Order of two Bloch levels at M in a tetragonal lattice with space group P4₂/nmc

A particle in the infinite continuum has H = −∇² + V, with

V = −0.4 C₁ + 0.4 C₂
C₁ = sin x sin 2z + sin y sin 2z
C₂ = cos 2x cos z − cos 2y cos z

The coordinates are the phases bᵢ·r of the cell's reciprocal basis, so ∇² = ∂x² + ∂y² + 0.25∂z², with energies in units of ħ²b₁²/2m. Reciprocal vectors G = (h, j, l) have integer entries, and |G|² = h² + j² + 0.25l².

At Bloch vector k = (1/2, 1/2, 0), sector A is even under (x, y, z) → (−y + π, −x + π, z + π), and odd under (−x + π, y, z). Sector B is even under (−y, −x, −z + π), and odd under (−x + π, y, z). Bound their lowest levels, E_A and E_B, and Δ = E_B − E_A.

Bounds are rounded outwards (lower ones down, upper ones up), and each term in a sum's upper bound is rounded up. Percentages, and bounds on Δ for this V, come from the printed numbers.

Term by term V ≥ −(0.4×2 + 0.4×2) = −1.6, and subdividing the cell proves V ≥ v = −1.09.

Sector A has symmetrized waves of kinetic energy 0.5, 1.5, 1.5, …, of which five are needed.

function | kinetic energy t | mean square
f₁ = sin(x/2 + y/2) − cos(x/2 − y/2) | 0.5 | 1
f₂ = sin(x/2 + y/2) sin 2z − cos(x/2 − y/2) sin 2z | 1.5 | 1/2
f₃ = [cos(3x/2 + y/2) + sin(3x/2 − y/2) − cos(x/2 + 3y/2) + sin(x/2 − 3y/2)] cos z | 2.75 | 1
f₄ = [cos(3x/2 + y/2) + sin(3x/2 − y/2) + cos(x/2 + 3y/2) − sin(x/2 − 3y/2)] sin 2z | 3.5 | 1
f₅ = [sin(5x/2 + y/2) − cos(5x/2 − y/2) − sin(x/2 + 5y/2) + cos(x/2 − 5y/2)] cos z | 6.75 | 1

C₁f₁ = −f₂ − (1/2) f₄
C₂f₁ = −(1/2) f₃ + (1/2) f₅
Vf₁ = 0.4 f₂ − 0.2 f₃ + 0.2 f₄ + 0.2 f₅

So f₁ has energy θ = 0.5, and squared couplings (after normalization) w₂ = 0.4²/2 = 0.08, w₃ = 0.2² = 0.04, w₄ = 0.2² = 0.04 and w₅ = 0.2² = 0.04. W = V − v is nonnegative with mean 1.09 in f₁, so Cauchy–Schwarz gives W ≥ |Wf₁⟩⟨Wf₁|/⟨f₁, Wf₁⟩ (Aronszajn). This rank-one term lifts the lowest level of −∇² + v from −0.59 to at least E, for any E between that and the next level, 0.41, at which Σ w/(t + v − E) ≤ 1.09²/(E + 0.59) − 1.09. At E = 0.19 the left side is 0.08/0.22 + 0.04/1.47 + 0.04/2.22 + 0.04/5.47 ≤ 0.364 + 0.028 + 0.019 + 0.008 = 0.419 and the right is at least 0.433, so E_A ≥ 0.19. V averages 0 in f₂, so f₁ + u f₂ has energy (0.5 + 0.4 u + 0.75 u²)/(1 + 0.5 u²), and u = −0.37 gives E_A ≤ 0.43.

Sector B starts at t = 0.5, 0.75, 1.5, …, of which four are needed.

function | t | mean square
g₁ = cos(x/2 + y/2) − sin(x/2 − y/2) | 0.5 | 1
g₂ = [sin(3x/2 + y/2) + cos(3x/2 − y/2) + sin(x/2 + 3y/2) − cos(x/2 − 3y/2)] cos z | 2.75 | 1
g₃ = [sin(3x/2 + y/2) + cos(3x/2 − y/2) + sin(x/2 + 3y/2) − cos(x/2 − 3y/2)] sin 2z | 3.5 | 1
g₄ = [cos(5x/2 + y/2) − sin(5x/2 − y/2) − cos(x/2 + 5y/2) + sin(x/2 − 5y/2)] cos z | 6.75 | 1

C₁g₁ = (1/2) g₃
C₂g₁ = (1/2) g₂ + (1/2) g₄
Vg₁ = 0.2 g₂ − 0.2 g₃ + 0.2 g₄

Here θ = 0.5, and w₂ = 0.2² = 0.04, w₃ = 0.2² = 0.04 and w₄ = 0.2² = 0.04. Now W has mean 1.09, and E = −0.35 lies between −0.59 and −0.34. The sum is 0.04/2.01 + 0.04/2.76 + 0.04/6.01 ≤ 0.020 + 0.015 + 0.007 = 0.042, against 1.09²/0.24 − 1.09 ≥ 3.86, so E_B ≥ −0.35. V averages 0 in g₂, so g₁ + u g₂ has energy (0.5 + 0.4 u + 2.75 u²)/(1 + u²), and u = −0.088 gives E_B ≤ 0.49.

So far −0.78 ≤ Δ ≤ 0.3, which leaves the order open. Now let P project on a sector's n functions of least kinetic energy, listed above or not. Ritz's upper bound ignores the rest. Schur's lower bound keeps the couplings to them, but lowers V to −1.09 among them. Aronszajn's lowers W = V + 1.09 ≥ 0 to WP(PWP)⁻¹PW, and also bounds the second level, which Temple's inequality needs.

sector | n | Ritz (upper) | Schur | Aronszajn | Temple | (upper − best lower)/splitting | time
A | 1 | 0.50 | 0.14 | 0.19 | no bound | 422% | 5 ms
A | 3 | 0.426 | 0.365 | 0.369 | 0.281 | 78% | 4 ms
A | 8 | 0.3950 | 0.3847 | 0.3850 | 0.3468 | 14% | 5 ms
A | 18 | 0.3933 | 0.3851 | 0.3853 | 0.3522 | 11% | 6 ms
A | 41 | 0.386459 | 0.386411 | 0.386412 | 0.385930 | 0.064% | 9 ms
A | 91 | 0.3864168 | 0.3864150 | 0.3864150 | 0.3863858 | 0.0024% | 22 ms
A | 202 | 0.38641515 | 0.38641514 | 0.38641514 | 0.38641513 | 1.4×10⁻⁵% | 85 ms
B | 1 | 0.50 | −0.35 | −0.35 | no bound | 1156% | 5 ms
B | 3 | 0.500 | 0.433 | 0.439 | −0.055 | 83% | 4 ms
B | 7 | 0.482 | 0.450 | 0.452 | 0.129 | 41% | 5 ms
B | 18 | 0.4666 | 0.4585 | 0.4587 | 0.3069 | 11% | 6 ms
B | 40 | 0.459963 | 0.459912 | 0.459912 | 0.457752 | 0.069% | 10 ms
B | 91 | 0.4599181 | 0.4599163 | 0.4599163 | 0.4597981 | 0.0024% | 24 ms
B | 205 | 0.45991645 | 0.45991644 | 0.45991644 | 0.45991640 | 1.4×10⁻⁵% | 89 ms

Hence 0.07350129 ≤ Δ ≤ 0.07350131, and A is lower. Among all the levels at this k (uncertified), E_A is shared by bands 1 and 2 and E_B is shared by bands 3 and 4.

First-order perturbation theory gives Δ = 0, missing the splitting. Second order gives 0.5 − 0.08/1 − 0.04/2.25 − 0.04/3 − 0.04/6.25 ≈ 0.3825 for A, which is provably too low, by about 5.3% of |Δ|. For B it gives 0.5 − 0.04/2.25 − 0.04/3 − 0.04/6.25 ≈ 0.4625, which is provably too high, by about 3.5% of |Δ|.

By Hellmann–Feynman, ⟨C⟩ is a level's slope in that term's amplitude. Every term has mean 0 in f₁ and g₁. The means in the converged states are uncertified, and the last column is proved.

term | mean in state A | in state B | Δ without the term
C₁ | 0.43 | 0.08 | [−0.000001, 0.000001]
C₂ | −0.12 | −0.13 | [0.0761, 0.0762]